Closed-form bounds for an acyclic C₁₃H₁₅ radical in the Hubbard model

The molecule is C₁₃H₁₅, with the SMILES [CH2]C=C(C=CC=C)C=CC(=C)C=C. Its 13 carbons, numbered in that order, have one π orbital each, and the 12 bonds are 1–2–…–7, 8–9–10–11, 12–13, 3–8 and 10–12. The Hamiltonian is H = −t Σ hᵢⱼ + U Σ nᵢ↑nᵢ↓, where hᵢⱼ = Σσ (c†ᵢσ cⱼσ + h.c.) hops along a bond. Here t = 1 and U = 12, so energies are in units of t.

We bracket E₀, the lowest energy of this finite lattice model with 13 π electrons, from the bond graph and its spectrum. Working figures are rounded, while bounds come from interval arithmetic.

Bounds are rounded outwards (lower ones down, upper ones up), and working figures to the nearest. Gaps and percentages come from the printed bounds, and a percentage after “at least” is rounded down.

The graph is bipartite, with the seven atoms 1, 3, 5, 7, 9, 11 and 12 on one sublattice and six on the other, so by Lieb's theorem the ground state has spin 1/2. Its adjacency matrix A has one zero eigenvalue, and the others are ±x, where y = x² solves y⁶ − 12y⁵ + 53y⁴ − 107y³ + 101y² − 42y + 6 = 0. So x = 2.1120, 1.8478, 1.4964, 1, 0.7654 and 0.5481. Dropping the repulsion gives E₀ ≥ −2Σx ≥ −15.540.

At half filling the repulsion equals 6Σ(nᵢ − 1)². Give each atom all of its repulsion and half of each hop. Its d neighbours act as one orbital with hopping √d/2, so that star's lowest energy is 3 − √(9 + d). With four of degree 1, seven of degree 2 and two of degree 3, E₀ ≥ −4×0.1623 − 7×0.3167 − 2×0.4642 = −3.7945.

Langer and Mattis's bound splits H − 39 by spin, into two copies of Tσ + 3Σsᵢ(nᵢσ − ½), where Tσ is one spin's hopping and sᵢ = 2nᵢ,−σ − 1 = ±1 is conserved. With s the diagonal matrix of those signs, each is at least −½tr√(A² + 9 − 3(As + sA)). Changing sign on one sublattice reverses only the last term, so by concavity it can be dropped:
E₀ ≥ 39 − tr√(A² + 9) ≈ 39 − 2(3.6689 + 3.5234 + 3.3525 + 3.1623 + 3.0961 + 3.0497) − 3 = −3.7058, and the certified bound is E₀ ≥ −3.706.

For upper bounds, let the two spins fill the negative levels of −A with opposite staggered potentials ±Δ. At Δ = 5.8, with ω = √(x² + Δ²), each eigenvalue ±x contributes −x²/ω to the hopping energy and Δ/ω to the total staggered moment.

x | eigenvalues | ω | x²/ω | Δ/ω
2.1120 | 2 | 6.173 | 0.723 | 0.940
1.8478 | 2 | 6.087 | 0.561 | 0.953
1.4964 | 2 | 5.990 | 0.374 | 0.968
1.0000 | 2 | 5.886 | 0.170 | 0.985
0.7654 | 2 | 5.850 | 0.100 | 0.991
0.5481 | 2 | 5.826 | 0.052 | 0.996
0.0000 | 1 | 5.800 | 0.000 | 1.000

The hopping energy is −3.960, and the moment per atom is m = 0.9743. Each atom's double occupancy is (1 − mᵢ²)/4, and uneven moments only lower the total, so this spin-density wave's repulsion is at most 39(1 − m²) ≈ 1.979, and E₀ ≤ −1.981. A self-consistent unrestricted determinant reaches −1.984, with |n↑ − n↓| = 0.99 (1, 7, 11, 13), 0.97 (2, 4, 5, 6, 8, 9, 12) and 0.96 (3, 10) on the atoms in brackets.

A product of singlets puts the two-electron ground state on 2–3, 4–5, 6–7, 8–9, 10–11 and 12–13 (6 − √40 = −0.3246 each), and leaves one electron on atom 1. The other six bonds average to zero, so E₀ ≤ −1.947.

With the unrestricted determinant, −3.706 ≤ E₀ ≤ −1.984, a gap of 87% of that state's binding energy from separate atoms. A matrix-product state of bond dimension 200 reaches −2.753, so at least 44% of that gap is on the upper side. Redoing the closed-form constructions at other U gives:

U | E₀ ≥ | ≤ spin-density wave | ≤ product of singlets | gap to the best of these
0.5 | −14.130 | −13.923 | −10.593 | 1.5%
1 | −12.894 | −12.322 | −9.369 | 4.6%
2 | −10.873 | −9.276 | −7.416 | 17%
4 | −8.103 | −5.552 | −4.970 | 46%
8 | −5.162 | −2.939 | −2.832 | 76%
16 | −2.867 | −1.492 | −1.477 | 92%